Exactly solvable pieces for the mixed-spin (2, 3/2) Heisenberg model on a partly triangle-decorated Union Jack lattice, J = (1, 1, 1, 1)

Spins 2 (A sites) and 3/2 (B and C sites) sit on the infinite Union Jack lattice with an extra site joined to both ends of each bond of one kind. Its 2D cell has six sites (A, B, C1 to C4), and A(1,0) is A shifted by (1,0) cells. Each cell's 14 bonds form four symmetry classes:
class 1, J₁ = 1: A–A(1,0), A–A(0,1) (original bonds, making a connected net)
class 2, J₂ = 1: A–B, A–B(1,0), A–B(0,−1), A–B(1,−1) (original bonds, making a connected net)
class 3, J₃ = 1: A–C1, A–C2, A–C3, A–C4(1,−1) (making four-arm stars)
class 4, J₄ = 1: B–C1, B–C2(0,1), B–C3(−1,0), B–C4 (making four-arm stars)
H = Σ J Sᵢ·Sⱼ counts each bond once, with ħ = 1. Bound the ground-state energy per site, e.

Decimal bounds are rounded outwards (lower ones down, upper ones up). Gaps and percentages come from the printed numbers.

Let cₖ be the mean of ⟨S·S⟩ over class k. The classes have 1/3, 2/3, 2/3 and 2/3 bonds per site, so e = (1/3)c₁ + (2/3)c₂ + (2/3)c₃ + (2/3)c₄. An operator inequality on a small piece, averaged over its symmetry copies, constrains c₁, c₂, c₃ and c₄ in any state. Minimizing e under such constraints gives a lower bound. A piece's sites are numbered as listed, and a sum of spins shares its letter with its quantum number.

Single bonds allow −6 ≤ c₁ ≤ 4 for spins 2 and 2, −9/2 ≤ c₂, c₃ ≤ 3 for spins 3/2 and 2 and −15/4 ≤ c₄ ≤ 9/4 for spins 3/2 and 3/2, so e ≥ −21/2, with the optimum c = (−6, −9/2, −9/2, −15/4).

Stars.
(a) On the four-arm star {B, C1, C4, C2(0,1), C3(−1,0)}, K = S₂+S₃+S₄+S₅ and T = S₁+K give S₁·K = (1/2)T(T+1) − (1/2)K(K+1) − 15/8, with minimum −21/2 at (K, T) = (6, 9/2) (next −9 at (5, 7/2), then −15/2 at (4, 5/2)). Its four bonds of class 4 give 4c₄ ≥ −21/2, which the last optimum's −15 violates.
(b) On the eight-arm star {A, B, C1, C2, C3, B(1,0), B(0,−1), B(1,−1), C4(1,−1)}, K = S₂+…+S₉ and T = S₁+K give S₁·K = (1/2)T(T+1) − (1/2)K(K+1) − 3, with minimum −26 at (K, T) = (12, 10) (next −24 at (11, 9), then −22 at (10, 8)). Its bonds 1–2, 1–6, 1–7, 1–8 (class 2) and 1–3, 1–4, 1–5, 1–9 (class 3) give 4c₂ + 4c₃ ≥ −26, which the last optimum's −36 violates.
(c) On the eight-arm star {A, C1, C2, C3, C4(1,−1), A(1,0), A(−1,0), A(0,1), A(0,−1)}, K = S₂+…+S₉ and T = S₁+K give S₁·K = (1/2)T(T+1) − (1/2)K(K+1) − 3, with minimum −30 at (K, T) = (14, 12) (next −28 at (13, 11), then −26 at (12, 10)). Its bonds 1–6, 1–7, 1–8, 1–9 (class 1) and 1–2, 1–3, 1–4, 1–5 (class 3) give 4c₁ + 4c₃ ≥ −30, which the last optimum's −42 violates.
(d) On the eight-arm star {B, C1, C4, C2(0,1), C3(−1,0), A, A(−1,0), A(0,1), A(−1,1)}, K = S₂+…+S₉ and T = S₁+K give S₁·K = (1/2)T(T+1) − (1/2)K(K+1) − 15/8, with minimum −45/2 at (K, T) = (14, 25/2) (next −21 at (13, 23/2), then −39/2 at (12, 21/2)). Its bonds 1–6, 1–7, 1–8, 1–9 (class 2) and 1–2, 1–3, 1–4, 1–5 (class 4) give 4c₂ + 4c₄ ≥ −45/2, which the last optimum's −33 violates.
By (a), (b), (c) and (d), e = (1/12)(4c₄) + (1/12)(4c₂ + 4c₃) + (1/12)(4c₁ + 4c₃) + (1/12)(4c₂ + 4c₄) ≥ −7/8 − 13/6 − 5/2 − 15/8 = −89/12, now at c = (−4, −3, −7/2, −21/8).

Simplices.
(e) On the triangle {B, C1, A}, T = S₁+S₂+S₃ gives S₁·S₂ + S₁·S₃ + S₂·S₃ = (1/2)T(T+1) − 27/4, with minimum −27/4 at T = 0 (next −23/4 at 1, then −15/4 at 2). Its bonds 1–3 (class 2), 2–3 (class 3) and 1–2 (class 4) give c₂ + c₃ + c₄ ≥ −27/4, which the last optimum's −73/8 violates.
The new optimum also rests on a piece of an earlier kind.
(f) On the four-arm star {A, A(1,0), A(−1,0), A(0,1), A(0,−1)}, K = S₂+S₃+S₄+S₅ and T = S₁+K give S₁·K = (1/2)T(T+1) − (1/2)K(K+1) − 3, with minimum −18 at (K, T) = (8, 6) (next −16 at (7, 5), then −14 at (6, 4)). Its four bonds of class 1 give 4c₁ ≥ −18, which the last optimum's −16 satisfies.
By (f) and (e), e = (1/12)(4c₁) + (2/3)(c₂ + c₃ + c₄) ≥ −3/2 − 9/2 = −6, now at c = (−9/2, −3/2, −3, −9/4).

Complete multipartite pieces.
(g) On the square pyramid {B, A, A(−1,1), A(−1,0), A(0,1)}, K = S₂+S₃, L = S₄+S₅ and T = S₁+K+L give S₁·K + S₁·L + K·L = (1/2)T(T+1) − (1/2)L(L+1) − (1/2)K(K+1) − 15/8, with minimum −43/2 at (K, L, T) = (4, 4, 1/2) (next −20 at (4, 4, 3/2)). Its bonds 2–4, 2–5, 3–4, 3–5 (class 1) and 1–2, 1–3, 1–4, 1–5 (class 2) give 4c₁ + 4c₂ ≥ −43/2, which the last optimum's −24 violates.
By (a), (c), (e) and (g), e = (1/24)(4c₄) + (1/24)(4c₁ + 4c₃) + (1/2)(c₂ + c₃ + c₄) + (1/24)(4c₁ + 4c₂) ≥ −7/16 − 5/4 − 27/8 − 43/48 = −143/24, now at c = (−35/8, −1, −25/8, −21/8).

Pieces with weighted inner bonds.
(h) On the four-triangle windmill {A, B, C1, C2, B(0,−1), C3, B(1,0), B(1,−1), C4(1,−1)}, K = S₂+S₃, L = S₄+S₅, M = S₆+S₇, N = S₈+S₉, P = K+L+M+N and T = S₁+P give S₁·P + S₈·S₉ + S₆·S₇ + S₄·S₅ + S₂·S₃ = (1/2)T(T+1) − (1/2)P(P+1) + (1/2)N(N+1) + (1/2)M(M+1) + (1/2)L(L+1) + (1/2)K(K+1) − 18, with minimum −21 at (K, L, M, N, P, T) = (1, 1, 1, 1, 4, 2), (1, 1, 1, 2, 5, 3), (1, 1, 2, 2, 6, 4), (1, 2, 2, 2, 7, 5) and (2, 2, 2, 2, 8, 6) (next −20), up to swapping like groups of sites. Its four class-2, four class-3 and four class-4 bonds give 4c₂ + 4c₃ + 4c₄ ≥ −21, which the last optimum's −27 violates.
By (f) and (h), e = (1/12)(4c₁) + (1/6)(4c₂ + 4c₃ + 4c₄) ≥ −3/2 − 7/2 = −5, now at c = (−9/2, −23/34, −197/68, −57/34).

Trial states give upper bounds.
Point the spins in a plane, with A at 0°, B at 90°, C1 at 215°, C2 at 145°, C3 at 145°, C4 at 215°, and turn them by 180° and 180° per cell along the two axes. Then c₁ = 4cos 180°, c₂ = 3cos 90°, c₃ = 3cos 145° and c₄ = (9/4)cos 125°, so e ≤ −3.8320.
Put C1, C2, C3 and C4 down and A and B up, reversing with each step along the first or second axis. Then 2 of 2, 2 of 4, 4 of 4 and 2 of 4 bonds are antiparallel, so c = (−4, 0, −3, 0) and e ≤ −10/3 < −3.3333.
On each antiparallel bond of class 2, 3 or 4, with i up and j down, now apply exp(−2iθ SˣᵢSʸⱼ), and write s = sin θ, u = cos θ. These gates commute, and a partner of spin S shortens a site's mean spin by u^(2S). Summing 2S over a site's partners gives m = 18 (A), 14 (B), 7 (C1, C4) and 4 (C2, C3). With g = uᵐ⁻¹, a gated bond's ⟨S·S⟩ is multiplied by gᵢgⱼ + s(gᵢ + gⱼ), and any other's by u^(2S) for each partner that its ends don't share:
  c₁ = −4u³⁶
  c₂ = (3/2)u²⁶ − (3/2)u³⁰ − (3/2)su¹³ − (3/2)su¹⁷
  c₃ = −(3/2)u²⁰ − (3/2)u²³ − (3/2)su³ − (3/2)su⁶ − 3su¹⁷
  c₄ = (9/8)u¹⁰ − (9/8)u¹⁹ − (9/8)su⁶ − (9/8)su¹³
At s = 0.07, c ≈ (−3.6615, −0.1886, −3.2548, −0.1299) and e ≤ −3.6027.

Each row keeps the pieces above it, except in the last column. Gaps run from the exact fractions above to the −3.8320 of the coplanar state, relative to its magnitude.
pieces added | inequalities kept for these pieces (the strongest for each left side) | e ≥ | gap | e ≥ from these and single bonds
single bonds | 8 | −10.5000 | 174% | −10.5000
stars | 29 | −7.4167 | 94% | −7.4167
simplices | 2 | −6.0000 | 57% | −6.5000
complete multipartite pieces | 6 | −5.9584 | 55% | −8.5417
pieces with weighted inner bonds | 325 | −5.0000 | 30% | −5.0834
The last column also rests on:
  4c₂ ≥ −15, from equal weights on the square {B(1,0), B(1,−1), A, A(1,0)} (opposite corners first)
  2c₁ + c₂ + c₃ + c₄ ≥ −59/4, from weights 1 (1–2, 1–3, 1–4, 1–5, 4–5) on the 5-site piece {A, A(1,0), A(−1,0), B, C1}
  for simplices, e = (1/3)c₁ + (2/3)(c₂ + c₃ + c₄) ≥ −2 − 9/2 = −13/2
  for complete multipartite pieces, e = (2/3)c₃ + (2/3)c₄ + (1/12)(4c₂) + (1/12)(4c₁ + 4c₂) ≥ −3 − 5/2 − 5/4 − 43/24 = −205/24
  for pieces with weighted inner bonds, e = (1/6)(2c₁ + c₂ + c₃ + c₄) + (1/8)(4c₂ + 4c₃ + 4c₄) ≥ −59/24 − 21/8 = −61/12
Of the inequalities kept in all rows together, 352 aren't printed above, as no bound in the table needs them.

So −5.0000 ≤ e ≤ −3.8320. The coplanar state, with c ≈ (−4, 0, −2.4575, −1.2905), leaves slack 2.0000 in (f) and 6.0080 in (h). Multiplied by 1/12 and 1/6, that is 14% and 86% of the gap of 1.1680. With e ≤ −3.8320, single bonds and the lettered inequalities force −4.500 ≤ c₁ ≤ −0.996; −4.379 ≤ c₂ ≤ 2.877; c₃ ≤ 1.065; c₄ ≥ −2.625.

Varying J₄ alone also uses:
  4c₃ ≥ −14, from equal weights on the four-arm star {A, C1, C2, C3, C4(1,−1)}
  2c₁ + 3c₂ + 4c₃ + c₄ ≥ −103/4, from weights 2 (1–2, 1–3, 1–4, 1–5) and 1 (3–4, 3–5) on the 5-site piece {A, C2, B, C1, A(−1,0)}
  6c₁ + 5c₂ + 3c₃ + c₄ ≥ −163/4, from weights 3 (1–2, 1–3, 1–4, 1–5) and 1 (2–3, 2–4, 2–5) on the 5-site piece {A, B, C1, A(−1,0), A(0,1)}
  12c₁ + 32c₂ ≥ −90, from weights 8 (1–2, 1–3, 1–4, 1–5) and 3 (2–4, 2–5, 3–4, 3–5) on the square pyramid {B, A, A(−1,1), A(−1,0), A(0,1)}
  12c₂ + 12c₃ + 8c₄ ≥ −60, from weights 3 (1–2, 1–3, 1–4, 1–5, 1–6, 1–7, 1–8, 1–9) and 2 (2–3, 4–5, 6–7, 8–9) on the four-triangle windmill {A, B, C1, C2, B(0,−1), C3, B(1,0), B(1,−1), C4(1,−1)}
  20c₁ + 36c₂ ≥ −118, from weights 5 (1–2, 1–3, 1–4, 1–5, 1–6, 1–7, 1–8, 1–9) and 4 (2–3, 4–5, 6–7, 8–9) on the four-triangle windmill {A, B, A(−1,0), B(1,0), A(0,1), B(0,−1), A(0,−1), B(1,−1), A(1,0)}
The bound is then a broken line:
J₄ | optimal c | e ≥
0 to 1/15 | (−67/26, −24/13, −7/2, 27/52) | −115/26 + (9/26)J₄
1/15 to 47/138 | (−55/14, −23/21, −7/2, −17/28) | −551/126 − (17/42)J₄
47/138 to 19/46 | (−185/46, −24/23, −159/46, −3/4) | −599/138 − (1/2)J₄
19/46 to 19/28 | (−77/19, −39/38, −131/38, −59/76) | −13/3 − (59/114)J₄
19/28 to 3/4 | (−133/32, −31/32, −107/32, −15/16) | −409/96 − (5/8)J₄
3/4 to 1 | (−9/2, −5/8, −3, −13/8) | −47/12 − (13/12)J₄
1 to 2 | (−9/2, −9/16, −33/16, −21/8) | −13/4 − (7/4)J₄